Three charges, L = 1 with even parity: a lower bound from the local energy, built term by term

Particles 1 and 2 move with masses 1 and 10 and charges −1 and −1, around a fixed particle 3 of charge 1.5. The distances of 1 and 2 from 3 are a and b, and from each other u. Throughout, ∇² stands for Σ∇ᵢ²/mᵢ and ∇f·∇g for Σ∇ᵢf·∇ᵢg/mᵢ, summed over the moving particles. E is the lowest level with orbital angular momentum 1 and even parity. In units with ħ = 1, in which the Coulomb energy of unit charges at unit distance is 1,
  H = −∇²/2 + V, with V = −3/(2a) − 3/(2b) + 1/u.
A large variational calculation gives E ≈ −2.84391 (computed), and the continuum for this symmetry starts at −2.8125 (the symmetry rules out s orbitals). The task is to prove a lower bound without a basis set.

The configurations are |a − b| ≤ u ≤ a + b. The cosines of the triangle's angles at 1, 2 and 3 are c₁ = (a² + u² − b²)/(2au), c₂ = (b² + u² − a²)/(2bu) and c = (a² + b² − u²)/(2ab). The Cartesian coordinates x₁, y₁, x₂, y₂ are measured from 3. The lowest state with angular momentum 0 about the z axis is unique and has no nodes beyond those that its symmetry forces, so it is χ times a function of a, b and u, where χ = x₁y₂ − y₁x₂. As ∇²χ = 0, ∇²(χf) = χΔf, where Δf = ∇²f + 2∇χ·∇f/χ. Then
  |∇a|² = 1, |∇b|² = 1/10, |∇u|² = 11/10, ∇a·∇b = 0, ∇a·∇u = c₁, ∇b·∇u = c₂/10, Δa = 4/a, Δb = 2/(5b), Δu = 22/(5u).

The local energy of φ = χ exp(−S) is
  W = Hφ/φ = V + ΔS/2 − |∇S|²/2.
For any state ψ of this form, integration by parts gives ⟨ψ|H − W|ψ⟩ = ∫|∇ψ − ψ∇φ/φ|²/2 ≥ 0, so E ≥ inf W (Barta's inequality). Here S must be finite inside the region. It may have cusps, but no kink across a surface, which would add a delta function to W. W is concave in the coefficients of S, so optimizing them is a convex problem with one constraint for each configuration, and only a few constraints are active. Adding a multiple of f to S changes W at the rate Δf/2 − ∇S·∇f. It can raise the best bound by at most its coefficient times the sum of these rates, weighted by the active constraints' Lagrange multipliers. Limits are for ε → 0⁺. Where W diverges, the constraint is that its leading coefficient is not negative, and the rates are those of that coefficient. The rates use the printed coefficients. Multipliers and optimized values are only computed. The multipliers add up to 1, apart from those where W diverges, and negligible ones are left out. “Proved” means that W ≥ the bound, with its denominators cleared, was verified rigorously for all configurations by Bernstein subdivision. Proved bounds are rounded down, and the gaps and their percentages come from the bounds and E as printed.

Start with S = αa + βb + γu, for which
  W = (4α − 3)/(2a) + (2β − 15)/(10b) + (11γ + 5)/(5u) − α²/2 − β²/20 − 11γ²/20 − αγc₁ − βγc₂/10.
With γ = 0, β = 7.5 and α = 0.75, E ≥ −3.1 is proved, which leaves a gap of 0.26 to the computed E.
At the optimum, the active constraints are:
  (1) a = 1/ε + 1, b = 1, u = 1/ε (particle 1 far away, in line on the same side of 3): W → −α²/2 − αγ − β²/20 + βγ/10 − 11γ²/20 + β/5 − 3/2, multiplier 1
  (2) a = 1 + ε, b = ε, u = 1 (particle 2 at 3, in line on the same side of 3): εW → β/5 − 3/2, multiplier 2.8
  (3) a = ε, b = 1 + ε, u = 1 (particle 1 at 3, in line on the same side of 3): εW → 2α − 3/2, multiplier 0.37
Constraint (1) lies on a = 1/ε + ℓ, b = ℓ, u = 1/ε for some ℓ, where
  W → (2β − 15)/(10ℓ) − (α + γ)²/2 − (β − γ)²/20.

Each new term comes from a scan of simple ones, with constants sized from the variational wave function. Every candidate in turn is added, with all the coefficients roughly optimized, and one is picked by how much of the gap it closes, with a penalty for a long Δf. The other candidates shown are sampled afterwards, favouring those that gain, but leaving out any that beat it or nearly tie. Pairs of the candidates shown are tried too, though some may be skipped. A pair is kept only if it looks clearly better than those tried that include the term picked and have no tiny coefficient. The search also tries dropping a term that it added earlier, or changing any constant in it. These tries are reported only when they are adopted.

Round 1. About 180 candidates are tried for a term δf, including these:
  f = a²/(3 + b + u), Δf = 10/(3 + b + u) − 2a²/(5b(3 + b + u)²) − 22a²/(5u(3 + b + u)²) − 4ac₁/(3 + b + u)² + 2a²(6 + c₂)/(5(3 + b + u)³).
  f = u²/(10 + a + b)², Δf = 11/(10 + a + b)² − 8u²/(a(10 + a + b)³) − 4u²/(5b(10 + a + b)³) − 4u(10c₁ + c₂)/(5(10 + a + b)³) + 33u²/(5(10 + a + b)⁴).
  f = a²/(b + u), Δf = 10/(b + u) − 2a²/(5b(b + u)²) − 22a²/(5u(b + u)²) − 4ac₁/(b + u)² + 2a²(6 + c₂)/(5(b + u)³).
  f = u²/(3 + a + b)², Δf = 11/(3 + a + b)² − 8u²/(a(3 + a + b)³) − 4u²/(5b(3 + a + b)³) − 4u(10c₁ + c₂)/(5(3 + a + b)³) + 33u²/(5(3 + a + b)⁴).
  f = ab/(a + b), Δf = 2a/(5b(a + b)) + 4b/(a(a + b)) − 3a/(5(a + b)²) − 6b/(a + b)² + 11ab/(5(a + b)³).
One more from the sample is left out, because its weighted sum of rates is unreliable.
With all the coefficients optimized again:
  f | rates at (1), (2), (3) | weighted sum | best δ | bound
  a²/(3 + b + u) | −0.95, −0.013, 0 | −0.99 | no gain (meaning under about 1% of what is left to gain)
  u²/(10 + a + b)² | 0, −0.00030, −0.0030 | −0.0020 | no gain
  a²/(b + u) | −0.95, −0.2, 0 | −1.5 | −0.22 | −2.947
  u²/(3 + a + b)² | 0, −0.0063, −0.063 | −0.041 | no gain
  ab/(a + b) | −0.55, 0.2, 2 | 0.75 | 0.55 | −2.912
Keep ab/(a + b), so that S = αa + βb + γu + δab/(a + b).
With δ = 0.5, γ = 0, β = 7 and α = 0.45, E ≥ −2.914 is proved, which leaves a gap of 0.070.
At the optimum, the active constraints are:
  (1) a = 1/ε² + 1/ε, b = 1/ε, u = 1/ε² (both far away, in line on the same side of 3): W → −α²/2 − αγ − β²/20 + βγ/10 − βδ/10 − 11γ²/20 + γδ/10 − δ²/20, multiplier 0.6
  (2) a = 1/ε², b = 1/ε, u = 1/ε² + 1/ε (both far away, in line on opposite sides of 3): W → −α²/2 − αγ − β²/20 − βγ/10 − βδ/10 − 11γ²/20 − γδ/10 − δ²/20, multiplier 0.4
  (3) a = 1 + ε, b = ε, u = 1 (particle 2 at 3, in line on the same side of 3): εW → β/5 + δ/5 − 3/2, multiplier 3.4
  (4) a = ε, b = 0.66ε, u = 1.66ε (both at 3, in line on opposite sides of 3): the coefficient of 1/ε in W, multiplier 0.22

Round 2. About 180 candidates are tried for a term ηf, including these:
  f = 1/(10 + a + b), Δf = −4/(a(10 + a + b)²) − 2/(5b(10 + a + b)²) + 11/(5(10 + a + b)³).
  f = ln(5 + a + b + u), Δf = 4/(a(5 + a + b + u)) + 2/(5b(5 + a + b + u)) + 22/(5u(5 + a + b + u)) − (11 + 10c₁ + c₂)/(5(5 + a + b + u)²).
  f = bu/(50 + a + b + u).
  f = ln(5 + a + u), Δf = 4/(a(5 + a + u)) + 22/(5u(5 + a + u)) − (21 + 20c₁)/(10(5 + a + u)²).
  f = ln(3 + b + u), Δf = 2/(5b(3 + b + u)) + 22/(5u(3 + b + u)) − (6 + c₂)/(5(3 + b + u)²).
  f = (u − a)³/(0.3 + b)², Δf = −12(u − a)²/(a(0.3 + b)²) + 66(u − a)²/(5u(0.3 + b)²) + 3(21 − 20c₁)(u − a)/(5(0.3 + b)²) − 4(u − a)³/(5b(0.3 + b)³) − 6c₂(u − a)²/(5(0.3 + b)³) + 3(u − a)³/(5(0.3 + b)⁴).
  f = bu/(20 + a + b + u).
With all the coefficients optimized again:
  f | rates at (1), (2), (3), (4) | weighted sum | best η | bound
  1/(10 + a + b) | 0, 0, −0.0017, −0.023 | −0.011 | −16 | −2.858
  ln(5 + a + b + u) | 0, 0, 0.029, 0.73 | 0.26 | 0.50 | −2.869
  bu/(50 + a + b + u) | −0.38, −0.38, 0.0038, 0 | −0.37 | no gain
  ln(5 + a + u) | 0, 0, 0, 0.67 | 0.15 | 0.48 | −2.877
  ln(3 + b + u) | 0, 0, 0.05, 0.54 | 0.29 | 0.37 | −2.883
  (u − a)³/(0.3 + b)² | 0.75, −0.75, 0, 0 | 0.15 | no gain
  bu/(20 + a + b + u) | −0.38, −0.38, 0.0091, 0 | −0.35 | no gain
Keep 1/(10 + a + b), so that S = αa + βb + γu + δab/(a + b) + η/(10 + a + b).
With η = −16, δ = 0.6, γ = −0.005, β = 6.9 and α = 0.276, E ≥ −2.858 is proved, which leaves a gap of 0.014.
At the optimum, the active constraints are:
  (1) a = 12.18, b = 0.28, u = 11.9 (in line on the same side of 3): multiplier 0.5
  (2) a = 5.71, b = 0.32, u = 6.03 (in line on opposite sides of 3): multiplier 0.49
  (3) a = 0.3, b = 0.2, u = 0.5 (in line on opposite sides of 3): multiplier 0.01
  (4) a = 1/ε + ε, b = ε, u = 1/ε (particle 2 at 3, particle 1 far away, in line on the same side of 3): εW → β/5 + δ/5 − 3/2, multiplier 0.37

Round 3. About 170 candidates are tried for a term ζf, including these:
  f = (a − b)/(3 + u), Δf = 4/(a(3 + u)) − 2/(5b(3 + u)) − 22(a − b)/(5u(3 + u)²) + (c₂ − 10c₁)/(5(3 + u)²) + 11(a − b)/(5(3 + u)³).
  f = (u − a)²/(0.1 + b), Δf = −8(u − a)/(a(0.1 + b)) + 44(u − a)/(5u(0.1 + b)) + (21 − 20c₁)/(5(0.1 + b)) − 2(u − a)²/(5b(0.1 + b)²) − 2c₂(u − a)/(5(0.1 + b)²) + (u − a)²/(5(0.1 + b)³).
  f = ln(20 + a + b + u), Δf = 4/(a(20 + a + b + u)) + 2/(5b(20 + a + b + u)) + 22/(5u(20 + a + b + u)) − (11 + 10c₁ + c₂)/(5(20 + a + b + u)²).
  f = (a − b)²/(3 + u), Δf = 8(a − b)/(a(3 + u)) − 4(a − b)/(5b(3 + u)) + 11/(5(3 + u)) − 22(a − b)²/(5u(3 + u)²) + 2(a − b)(c₂ − 10c₁)/(5(3 + u)²) + 11(a − b)²/(5(3 + u)³).
With all the coefficients optimized again:
  f | rates at (1), (2), (3), (4) | weighted sum | best ζ | bound
  (a − b)/(3 + u) | −0.042, 0.060, 1.6, 0 | 0.024 | 0.20 | −2.8549
  (u − a)²/(0.1 + b) | −1.1, −1.0, −4.1, 0 | −1.1 | −0.0016 | −2.8565
  ln(20 + a + b + u) | 0.0093, −0.028, 0.45, 0 | −0.0046 | −0.50 | −2.8560
  (a − b)²/(3 + u) | −0.56, 0.47, 0.63, −0.4 | −0.19 | −0.048 | −2.8533
Keep (a − b)²/(3 + u), so that S = αa + βb + γu + δab/(a + b) + η/(10 + a + b) + ζ(a − b)²/(3 + u).
With ζ = −0.05, η = −18, δ = 0.37, γ = −0.032, β = 7.032 and α = 0.31, E ≥ −2.8536 is proved, which leaves a gap of 0.0097.
At the optimum, the active constraints are:
  (1) a = 7.3, b = 0.27, u = 7.27 (83° apart as seen from 3): multiplier 0.906
  (2) a = 1/ε², b = 1/ε, u = 1/ε² + 1/ε (both far away, in line on opposite sides of 3): multiplier 0.08
  (3) a = 0.5, b = 0.6, u = 1.1 (in line on opposite sides of 3): multiplier 0.01
  (4) a = 90, b = 0.01, u = 90.01 (in line on opposite sides of 3): multiplier 0.004

Round 4. About 170 candidates are tried for a term κf, including these:
  f = (a − b)²/(10 + u), Δf = 8(a − b)/(a(10 + u)) − 4(a − b)/(5b(10 + u)) + 11/(5(10 + u)) − 22(a − b)²/(5u(10 + u)²) + 2(a − b)(c₂ − 10c₁)/(5(10 + u)²) + 11(a − b)²/(5(10 + u)³).
  f = bu/(50 + a + b + u).
  f = bu/(30 + b + u), Δf = 22b/(5u(30 + b + u)) + 2u/(5b(30 + b + u)) + c₂/(5(30 + b + u)) − b(33 + c₂)/(5(30 + b + u)²) − u(3 + c₂)/(5(30 + b + u)²) + 2bu(6 + c₂)/(5(30 + b + u)³).
  f = a²/(3 + b + u)², Δf = 10/(3 + b + u)² − 4a²/(5b(3 + b + u)³) − 44a²/(5u(3 + b + u)³) − 8ac₁/(3 + b + u)³ + 6a²(6 + c₂)/(5(3 + b + u)⁴).
With all the coefficients optimized again:
  f | rates at (1), (2), (3), (4) | weighted sum | best κ | bound
  (a − b)²/(10 + u) | 0.0065, 2.0, 0.031, −34 | 0.030 | 0.032 | −2.8525
  bu/(50 + a + b + u) | −0.00117, −0.376, 0.000777, 7.53 | −0.0010 | no gain
  bu/(30 + b + u) | −0.00226, −0.752, 0.00256, 14.4 | −0.0046 | no gain
  a²/(3 + b + u)² | −0.0095, 0, 0.18, −0.37 | −0.0083 | −0.21 | −2.8518
Keep a²/(3 + b + u)², so that S = αa + βb + γu + δab/(a + b) + η/(10 + a + b) + ζ(a − b)²/(3 + u) + κa²/(3 + b + u)².
With κ = −0.2, ζ = −0.08, η = −16, δ = 0.25, γ = −0.064, β = 7.0909 and α = 0.376, E ≥ −2.8522 is proved, which leaves a gap of 0.0083.
At the optimum, the active constraints are:
  (1) a = 7.62, b = 0.28, u = 7.62 (89° apart as seen from 3): multiplier 0.976
  (2) a = 18.9, b = 0.24, u = 19.14 (in line on opposite sides of 3): multiplier 0.02
  (3) a = 0.3, b = 0.5, u = 0.8 (in line on opposite sides of 3): multiplier 0.004
  (4) a = ε + ε², b = ε², u = ε (both at 3, in line on the same side of 3): ε²W → β/5 + δ/5 − η/500 − 3/2, multiplier 0.072
  (5) a = 1/ε + ε, b = ε, u = 1/ε (particle 2 at 3, particle 1 far away, in line on the same side of 3): εW → β/5 + δ/5 − 2ζ/5 − 3/2, multiplier 0.068

Round 5. Try other constants in the term 1/(10 + a + b), written as 1/(k + a + b):
  k = 2: −2.8505
  k = 5: −2.8501
  k = 30: −2.8575
  k = 50: −2.8645
Keep k = 5, so that S = αa + βb + γu + δab/(a + b) + η/(5 + a + b) + ζ(a − b)²/(3 + u) + κa²/(3 + b + u)².
With κ = −0.44, ζ = −0.09, η = −4.5, δ = 0.16, γ = −0.091, β = 7.162 and α = 0.441, E ≥ −2.8503 is proved, which leaves a gap of 0.0064.

So far, S = 0.441a + 7.162b − 0.091u + 0.16ab/(a + b) − 4.5/(5 + a + b) − 0.09(a − b)²/(3 + u) − 0.44a²/(3 + b + u)²
gives E ≥ −2.8503. The gap is 2.5% of the first one, and 20% of the binding energy. Optimized, all the terms give −2.8501, and leaving out one that was added earlier would give:
  without ab/(a + b): −2.8525
  without 1/(5 + a + b): −2.912
  without (a − b)²/(3 + u): −2.8563

The search went further. Those steps are left out, as each gained little or was not proved, but they did lead to a better bound. The best one proved is E ≥ −2.8499, which leaves a gap of 0.0060, and comes from
  S = 0.424a + 7.132b − 0.084u + 0.2ab/(a + b) − 4.3/(5 + a + b) − 0.084(a − b)²/(3 + u) − 0.4a²/(3 + b + u)² + 0.006 ln(0.5 + b²).